Lower bounds from spin-reflection positivity for a C₁₂H₁₂ hydrocarbon with one hexagon in the Hubbard model

The molecule is C₁₂H₁₂, with the SMILES C=CC(C=C)=C1C=CC=CC1=C. Its 12 carbons, numbered in that order, have one π orbital each, and the 12 bonds are 1–2–3–4–5, 6–7–…–12, 3–6 and 6–11. The Hamiltonian is H = −t Σ hᵢⱼ + U Σ nᵢ↑nᵢ↓, where hᵢⱼ = Σσ (c†ᵢσ cⱼσ + h.c.) hops along a bond. Here t = 1 and U = 2, so energies are in units of t.

E(M) is the lowest energy of this finite lattice model with 12 π electrons and Sᶻ = M, that is, with total spin at least M. We certify these energies and the spin gap.

Bounds are rounded outwards (lower ones down, upper ones up), unless marked ≈. Differences and percentages come from the printed numbers, and errors marked < are rounded up.

Atoms 1, 3, 5, 7, 9 and 11 form one sublattice, against six in the other, and we start from half the difference, M = 0. Exchange particles and holes for the down spins, with a sign on one sublattice. A state becomes a 924×924 matrix W, indexed by the occupations a of six up electrons and b of six down holes. H acts as L(W) = TW + WT + D∘W, where T is the spinless hopping, ∘ multiplies entries, and D(a, b) = 12 − 2a·b. The cross term is minus a Gram matrix.

Replacing a Hermitian W by |W| can't raise that term and changes no other, so some lowest state has W₀ ⪰ 0 (Lieb). If W ≻ 0 and L(W) ⪰ eW, then E(0) tr(W₀W) = tr(W₀L(W)) ≥ e tr(W₀W). This matrix form of Barta's bound needs only 924×924 factorizations for 853,776 amplitudes. The Hückel levels are ±2.298, ±1.762, ±1.256, ±1 (twice) and ±0.197. W = 1 has L(W) = 2T, so the lowest six give e ≈ 2×(−7.513) = −15.026. The best determinant found gives −9.23982 and a converged Lanczos vector −10.03580. Errors below are measured from the latter, as shares of the correlation energy between the two, 0.79598.

The matrix exp(−βT) is a projected spin-density-wave state, and multiplying its entries by exp(−gD), a Gutzwiller factor, keeps it positive. With tr W² = 1 and δ = 10⁻⁷ added to the diagonal, the largest e and the Rayleigh quotient bracket E(0) (a dash is below −100):

β | g = 0 | g = 0.05 | g = 0.1 | g = 0.2 | g = 0.3
0.3 | [−12.0, −6.0] | [−12.2, −5.6] | [−12.4, −5.3] | [−12.8, −4.5] | [−13.1, −3.8]
0.5 | [−11.00, −8.0] | [−11.2, −7.7] | [−11.5, −7.4] | [−11.9, −6.6] | [−12.3, −5.8]
0.7 | [−24, −8.9] | [−10.86, −8.8] | [−10.82, −8.6] | [−11.3, −8.0] | [−11.7, −7.2]
1.5 | [–, −9.38] | [−44, −9.66] | [−21, −9.82] | [−10.51, −9.80] | [−10.81, −9.39]
3 | [–, −9.18] | [−63, −9.54] | [−33, −9.79] | [−23, −9.961] | [−19.2, −9.72]
10 | [–, −9.03] | [–, −9.41] | [–, −9.67] | [−97, −9.87] | [–, −9.67]

The best lower bound here, at β = 1.5 and g = 0.2, errs by 60%, and the best upper bound, at β = 3 and g = 0.2, by 9.4%. The latter state's own lower bound is worse than that of W = 1. Lanczos vectors grown from W = 1 needn't be positive, so δ is tuned for their lower bounds.

steps | least eigenvalue of W | δ | E(0) ≥ | error | E(0) ≤ | error
4 | −0.04 | 0.1 | −12.37 | 293% | −7.808 | 280%
8 | −0.01 | 0.1 | −10.81 | 97% | −9.780 | 32%
12 | −0.008 | 0.1 | −11.75 | 215% | −10.012 | 3.0%
16 | −8×10⁻⁴ | 0.003 | −10.81 | 97% | −10.0334 | 0.30%
24 | −2×10⁻⁵ | 0.001 | −10.37 | 42% | −10.03579 | 0.0013%
32 | −9×10⁻⁸ | 3×10⁻⁵ | −10.050 | 1.8% | −10.03580 | <0.002%

After 78 Lanczos steps, W's eigenvalues begin 0.848, 0.349, 0.177, 0.168 and 0.151, and 10 of the 924 are below 10⁻⁷. With δ = 10⁻⁹ it proves −10.03581 ≤ E(0) ≤ −10.03580, in 11 s. Other sectors go the same way.

M | size of W | free electrons | E(M) ≥ | E(M) ≤ | E(M) − E(M − 1)
0 | 924 | −15.026 | −10.0359 | −10.0358 | –
1 | 792 | −14.632 | −9.8226 | −9.8225 | [0.2132, 0.2134]
2 | 495 | −12.632 | −8.5179 | −8.5178 | [1.3046, 1.3048]
3 | 220 | −10.632 | −7.1534 | −7.1533 | [1.3644, 1.3646]
4 | 66 | −8.120 | −5.3962 | −5.3961 | [1.7571, 1.7573]
5 | 12 | −4.596 | −3.0730 | −3.0729 | [2.3231, 2.3233]
6 | 1 | 0.000 | 0.0000 | 0.0000 | [3.0729, 3.0730]

So the ground state is a singlet, and the lowest state of higher spin is 0.2132 to 0.2134 above it, against 0.394 for free electrons.